Exactly solvable pieces for the mixed-spin (1/2, 1) Heisenberg model on a 2/7-depleted simple cubic lattice, J = (1, 1/2, 2/3, 2/3)

Spins 1/2 (A and C sites) and 1 (B sites) sit on an infinite simple cubic lattice with 2/7 of its sites removed. Its 3D cell has five sites (A1, A2, B, C1, C2), and C2(1,0,0) is C2 shifted by (1,0,0) cells. Each cell's nine bonds form four symmetry classes:
class 1, J₁ = 1: C1–C2, C1–C2(1,0,0) (making chains)
class 2, J₂ = 1/2: A1–B, A1–B(−1,0,0), A2–B, A2–B(−1,0,0) (making one-dimensional strands)
class 3, J₃ = 2/3: A1–C1, A2–C2(0,0,−1) (making dimers)
class 4, J₄ = 2/3: A1–A2(0,1,0) (making dimers)
H = Σ J Sᵢ·Sⱼ counts each bond once, with ħ = 1. Bound the ground-state energy per site, e.

Decimal bounds are rounded outwards (lower ones down, upper ones up). Gaps and percentages come from the printed numbers.

Let cₖ be the mean of ⟨S·S⟩ over class k. The classes have 2/5, 4/5, 2/5 and 1/5 bonds per site, so e = (2/5)c₁ + (2/5)c₂ + (4/15)c₃ + (2/15)c₄. An operator inequality on a small piece, averaged over its symmetry copies, constrains c₁, c₂, c₃ and c₄ in any state. Minimizing e under such constraints gives a lower bound. A piece's sites are numbered as listed, and a sum of spins shares its letter with its quantum number.

Single bonds allow −3/4 ≤ c₁, c₃, c₄ ≤ 1/4 for spins 1/2 and 1/2 and −1 ≤ c₂ ≤ 1/2 for spins 1/2 and 1, so e ≥ −1, with the optimum c = (−3/4, −1, −3/4, −3/4).

Stars.
(a) On the three-arm star {A1, C1, B, B(−1,0,0)}, K = S₂+S₃+S₄ and T = S₁+K give S₁·K = (1/2)T(T+1) − (1/2)K(K+1) − 3/8, with minimum −7/4 at (K, T) = (5/2, 2) (next −5/4 at (3/2, 1), then −3/4 at (1/2, 0)). Its bonds 1–3, 1–4 (class 2) and 1–2 (class 3) give 2c₂ + c₃ ≥ −7/4, which the last optimum's −11/4 violates.
(b) The three-arm star {A1, A2(0,1,0), B, B(−1,0,0)} has the levels of (a). Its bonds 1–3, 1–4 (class 2) and 1–2 (class 4) give 2c₂ + c₄ ≥ −7/4, which the last optimum's −11/4 violates.
(c) On the three-arm star {C1, A1, C2, C2(1,0,0)}, K = S₂+S₃+S₄ and T = S₁+K give S₁·K = (1/2)T(T+1) − (1/2)K(K+1) − 3/8, with minimum −5/4 at (K, T) = (3/2, 1) (next −3/4 at (1/2, 0), then 1/4 at (1/2, 1)). Its bonds 1–3, 1–4 (class 1) and 1–2 (class 3) give 2c₁ + c₃ ≥ −5/4, which the last optimum's −9/4 violates.
By (a), (b) and (c), e = (1/15)(2c₂ + c₃) + (2/15)(2c₂ + c₄) + (1/5)(2c₁ + c₃) ≥ −7/60 − 7/30 − 1/4 = −3/5, now at c = (−1/2, −3/4, −1/4, −1/4).

Complete multipartite pieces.
(d) On the square {A1, A2, B, B(−1,0,0)} (opposite corners first), K = S₁+S₂, L = S₃+S₄ and T = K+L give K·L = (1/2)T(T+1) − (1/2)L(L+1) − (1/2)K(K+1), with minimum −3 at (K, L, T) = (1, 2, 1) (next −2 at (1, 1, 0)). Its four bonds of class 2 give 4c₂ ≥ −3, which the last optimum's −3 just meets.
They gain nothing, as c = (−1/2, −3/4, −1/4, −1/4) still satisfies the one inequality kept for these pieces.

Trial states give upper bounds.
Put B and C1 down and A1, A2 and C2 up, reversing with each step along the second or third axis. Then 2 of 2, 4 of 4, 2 of 2 and 1 of 1 bonds are antiparallel, so c = (−1/4, −1/2, −1/4, −1/4) and e ≤ −2/5 = −0.4.
On each antiparallel bond, with i up and j down, now apply exp(−2iθ SˣᵢSʸⱼ), and write s = sin θ, u = cos θ. These gates commute, and a partner of spin S shortens a site's mean spin by u^(2S). Summing 2S over a site's partners gives m = 6 (A1, A2), 4 (B) and 3 (C1, C2). With g = uᵐ⁻¹, a gated bond's ⟨S·S⟩ is multiplied by gᵢgⱼ + s(gᵢ + gⱼ):
  c₁ = −(1/4)u⁴ − (1/2)su²
  c₂ = −(1/2)u⁸ − (1/2)su³ − (1/2)su⁵
  c₃ = −(1/4)u⁷ − (1/4)su² − (1/4)su⁵
  c₄ = −(1/4)u¹⁰ − (1/2)su⁵
At s = 0.24, c ≈ (−0.33512, −0.60762, −0.31140, −0.28929) and e ≤ −0.4987.
Or isolate the two-arm star {B, A1, A2} and the bond {C1, C2}, repeated in every cell. Rotation-averaged ground states make all other bonds vanish. On {B, A1, A2}, K = S₂+S₃ and T = S₁+K give (1/2)S₁·K = (1/4)T(T+1) − (1/4)K(K+1) − 1/2, with minimum −1 at (K, T) = (1, 0). So e ≤ (−1 − 3/4)/5 = −7/20 = −0.35.

Each row keeps the pieces above it, except in the last column. Gaps run from the exact fractions above to the −0.4987 of the gated state, relative to its magnitude.
pieces added | inequalities kept for these pieces (the strongest for each left side) | e ≥ | gap | e ≥ from these and single bonds
single bonds | 8 | −1.0000 | 101% | −1.0000
stars | 11 | −0.6000 | 20% | −0.6000
complete multipartite pieces | 1 | −0.6000 | 20% | −0.9000
The last column also rests on:
  for complete multipartite pieces, e = (2/5)c₁ + (4/15)c₃ + (2/15)c₄ + (1/10)(4c₂) ≥ −3/10 − 1/5 − 1/10 − 3/10 = −9/10
Of the inequalities kept in all rows together, eight aren't printed above, as no bound in the table needs them.

So −0.6000 ≤ e ≤ −0.4987. The gated state leaves slack 0.2234 in (a), 0.2455 in (b) and 0.2684 in (c). Multiplied by 1/15, 2/15 and 1/5, that is 15%, 32% and 53% of the gap of 0.1013. With e ≤ −0.4987, the inequalities above force c₁ ≤ 0.004; −0.750 ≤ c₂ ≤ −0.246.

Varying J₂ alone also uses:
  c₃ + c₄ ≥ −1, from equal weights on the two-arm star {A1, C1, A2(0,1,0)}
  2c₂ + c₃ + c₄ ≥ −2, from equal weights on the four-arm star {A1, C1, A2(0,1,0), B, B(−1,0,0)}
The bound is then a broken line:
J₂ | optimal c | e ≥
0 to 1/3 | (−1/2, −1/2, −1/4, −3/4) | −11/30 − (2/5)J₂
1/3 to 2 | (−1/2, −3/4, −1/4, −1/4) | −3/10 − (3/5)J₂